Sum-rule bounds on the polarizability of HCCI

HCCI is linear, in the order H–C–C′–I along z. It has C–H = 1.07 Å, C–C′ = 1.21 Å and C′–I = 2.01 Å. Ĥ is the Coulomb Hamiltonian of 8 electrons (30 more are frozen) in 8 orbitals: 3π⁴ 4π⁴ of Hartree–Fock (RHF) in def2-TZVPD (whose core potential replaces a further 28 electrons, not counted in the labels), and the 4 virtual combinations spanning their coupled response to an electric field along z. Its rounded integrals define a finite-basis problem, not the continuum one. Energies are in Eh, with totals counted from E(RHF) = −372.921 Eh. The Fock levels are 3π −0.462, 4π −0.366, v₁ 0.151 and v₂ 0.276. Percentages are uncertified weights of vectors in excitations i → a of the RHF determinant (only the largest are listed).

ψ is the lowest of 900 ¹A₁ states (in C₂v). An excited state n, at ω above it, has strength s = |⟨n|Z|ψ⟩|², where Z sums the electrons' coordinates. Bound α_zz = 2Σs/ω in atomic units, from the sums m_k = Σsωᵏ, which are expectation values in ψ, and a sharp floor under ω. Bounds are rounded outwards. Widths are taken from the printed bounds; other table entries, intermediate steps and diagnostics use unrounded values.

Z takes ψ into 899 excited ¹A₁ states, as 85% 4π → v₁ and 6.1% 3π → v₂. The lowest (89% 4π → v₁) has ω ≥ Δ = 0.281. Both ψ and Δ come from an untimed diagonalization, and are then verified. The sums are m₀ = 10.7833, m₁ = 4.11861, m₂ = 1.62782 and m₃ = 0.702513. Putting every ω at Δ gives Unsöld's α_zz ≤ 2m₀/Δ = 21.567/0.281 ≈ 76.8. The mean is a₁ = m₁/m₀ = 0.38194, so by convexity α_zz ≥ 21.567/0.38194 ≈ 56.4. With the variance b₁² = m₂/m₀ − a₁² ≈ 0.00508, the worst case is a 2×2 matrix with elements a₁, b₁ and a* that has one level at Δ. That needs a* = 0.281 + 0.00508/(0.38194 − 0.281) ≈ 0.3313, so α_zz ≤ 21.567/(0.38194 − 0.00508/0.3313) ≈ 58.9. From m₃ the true element is a₂ ≈ 1.094, and 21.567/(0.38194 − 0.00508/1.094) > 57.15 is a lower bound again. In general the sums through m_2k fix k Lanczos steps, and α_zz = 2m₀/(a₁ − b₁²/(a₂ − b₂²/…)). As the derivatives of 1/ω alternate in sign, this is too low when cut off after a_k (Gauss), and too high when closed by the a* that puts a pole at Δ (Radau):
k | a_k | b_k | a* | α_zz ≥ | ≤ | width/middle
1 | 0.3819 | 0.07125 | 0.3313 | 56.4 | 58.9 | 4.3%
2 | 1.094 | 0.4514 | 0.5483 | 57.15 | 57.53 | 0.66%
3 | 1.177 | 0.6319 | 0.9157 | 57.29 | 57.40 | 0.19%
4 | 1.790 | 0.6208 | 0.7217 | 57.330 | 57.356 | 0.045%
5 | 1.855 | 0.7850 | 0.8248 | 57.3376 | 57.3439 | 0.011%

The 5 steps take 2 ms. At k = 2, Gauss puts the rounded strengths 10.68 at 0.375 and 0.10 at 1.101, and Radau 1.23 at 0.281, 9.50 at 0.391 and 0.04 at 1.352. The uncertified spectrum's main lines are 8.78 at 0.362 (89% 4π → v₁), 1.76 at 0.437 (51% 3π → v₁) and 0.159 at 0.559 (89% 3π → v₂). Radau's pole at Δ gives 15% of its bound, but that level is dark. The upper side has 51% of the unrounded slack. The oscillator strengths sum to 2m₁ = 8.24, against 8 active electrons, and Kirkwood's continuum formula 4m₀²/8 = 58.14 is no lower bound here: it exceeds the upper one.

For comparison, coupled Hartree–Fock with all explicit electrons and all of def2-TZVPD gives α_zz = 80.1 (uncertified). At a frequency ν < 0.281, 2/ω becomes 1/(ω − ν) + 1/(ω + ν). At k = 5, the ν² coefficient of α_zz lies in [414.51, 415.46], and α_zz(ν) in:
ν | k = 1 | k = 2 | k = 5
0.084 | [59.3, 62.7] | [60.17, 60.75] | [60.422, 60.438]
0.17 | [70.4, 79.7] | [71.9, 74.0] | [72.55, 72.67]
0.25 | [98.7, 172.5] | [102, 125] | [105.5, 108.2]

Changing C–H from 1.07 Å, with new orbitals:
C–H | Δ | m₀ | a₁ | b₁ | α_zz at k = 1 | at k = 5
0.90 Å | 0.281 | 10.77 | 0.3832 | 0.0720 | [56.2, 58.7] | [57.1068, 57.1130]
1.30 Å | 0.281 | 10.77 | 0.3813 | 0.0707 | [56.4, 58.8] | [57.3232, 57.3294]
1.40 Å | 0.281 | 10.75 | 0.3813 | 0.0706 | [56.3, 58.7] | [57.2315, 57.2377]
1.70 Å | 0.283 | 10.69 | 0.3822 | 0.0704 | [55.9, 58.3] | [56.7863, 56.7924]

So α_zz is higher at 1.07 Å than at any other value shown.